Inner projections for two electrons on a sphere, with screened Coulomb repulsion

Two electrons on the surface of a sphere in ℝ³ have H = −½(∇₁² + ∇₂²) + V, with V = 30/(0.25r + r³) along the chord r, for unit radius. E is the lowest level of symmetry ³P°, whose states are functions of r times z₁ − z₂.

Bounds are rounded outwards (lower ones down, upper ones up). Gaps come from the printed numbers.

Write the state as f(r) times the free state with orbital momenta 0 and 1. On f, H = 1 + K + V, and means ⟨…⟩ have the weight r³ on [0, 2]. Here Krᵏ = ¼k(k + 4) rᵏ − k(k + 2) rᵏ⁻², so Kr = −3/r + (5/4)r and Kr² = −8 + 3r². Its levels are 0, 3, 8, 15, … ⟨Krᵏ⟩ = 0 and ⟨r⟩ = 8/5 give ⟨r⁻¹⟩ = 2/3, ⟨r²⟩ = 8/3, ⟨r³⟩ = 32/7, ⟨r⁴⟩ = 8, ⟨r⁵⟩ = 128/9, ⟨r⁶⟩ = 128/5 and ⟨r⁷⟩ = 512/11.

Schwarz's inequality gives V ≥ |g⟩⟨g|/⟨g²/V⟩ for any g. Choosing g = (K − ε)f makes this weaker repulsion solvable: it lifts as many of K's levels above ε as the quadratic form G = ⟨fg⟩ + ⟨g²/V⟩ has negative directions. Try f = 1 + 40r, with Kf = −120/r + 50r and 1/V = (0.25r + r³)/30:
⟨f²⟩ = ⟨1 + 80r + 1600r²⟩ = 1 + 128 + 12800/3 = 13187/3
⟨f Kf⟩ = ⟨−120/r − 4800 + 50r + 2000r²⟩ = −80 − 4800 + 80 + 16000/3 = 1600/3
⟨(0.25r + r³)f²⟩ = ⟨(1/4)r + 20r² + 401r³ + 80r⁴ + 1600r⁵⟩ = 2/5 + 160/3 + 12832/7 + 640 + 204800/9 = 7963966/315
⟨(0.25r + r³)f Kf⟩ = ⟨−30 − 1200r − (215/2)r² − 4300r³ + 50r⁴ + 2000r⁵⟩ = 437890/63
⟨(0.25r + r³)(Kf)²⟩ = ⟨3600/r + 11400r − 11375r³ + 2500r⁵⟩ = 2400 + 18240 − 52000 + 320000/9 = 37760/9.
So G ≈ 673.19 − 4859.0ε + 842.75ε², negative from 0.142 to 5.624. K's next level is 3, so this proves only E − 1 ≥ 3.

At ε = 5.418, two levels must be lifted:
f = 1 + 0.368r − 0.516r²
g = −1.104/r − 1.29 − 1.533824r + 1.247688r²
⟨fg⟩ ≈ −0.5709
⟨g²/V⟩ ≈ 0.1678;
f = 1 − 3.23r + 2.29r²
g = 9.69/r − 23.738 + 13.46264r − 5.53722r²
⟨fg⟩ ≈ ⟨9.69/r − 55.0367 + 112.3265r − 103.3816r² + 48.71467r³ − 12.68023r⁴⟩ ≈ −23.2848
⟨g²/V⟩ ≈ ⟨0.7824675/r − 3.833687 + 9.999858r − 21.55528r² + 31.18102r³ − 26.12455r⁴ + 15.05976r⁵ − 4.969707r⁶ + 1.022027r⁷⟩ ≈ 23.2819.
G ≈ [[−0.4031, −0.000197], [−0.000197, −0.0029]] is negative definite, so E − 1 ≥ 5.418. Bazley's projection on 1, 2, 4, 8 and 16 of K's eigenfunctions gives 3.000, 5.399, 5.4293767, 5.42938117 and 5.429381295.

Building f from the first n of 1, r, r², …, with Rayleigh–Ritz in the same, encloses E − 1. Gaps are relative to V's shift of this level, about 5.43.
n | lower | upper | gap | time
2 | 5.32 | 5.96 | 12% | 50 ms
3 | 5.418 | 5.460 | 0.77% | 10 ms
4 | 5.429363 | 5.429438 | 0.0014% | 20 ms
6 | 5.4293804 | 5.4293820 | 2.9×10⁻⁵% | 20 ms
8 | 5.429381288 | 5.429381304 | 2.9×10⁻⁷% | 40 ms
So, with Bazley's lower bound, 6.429381295 ≤ E ≤ 6.429381304.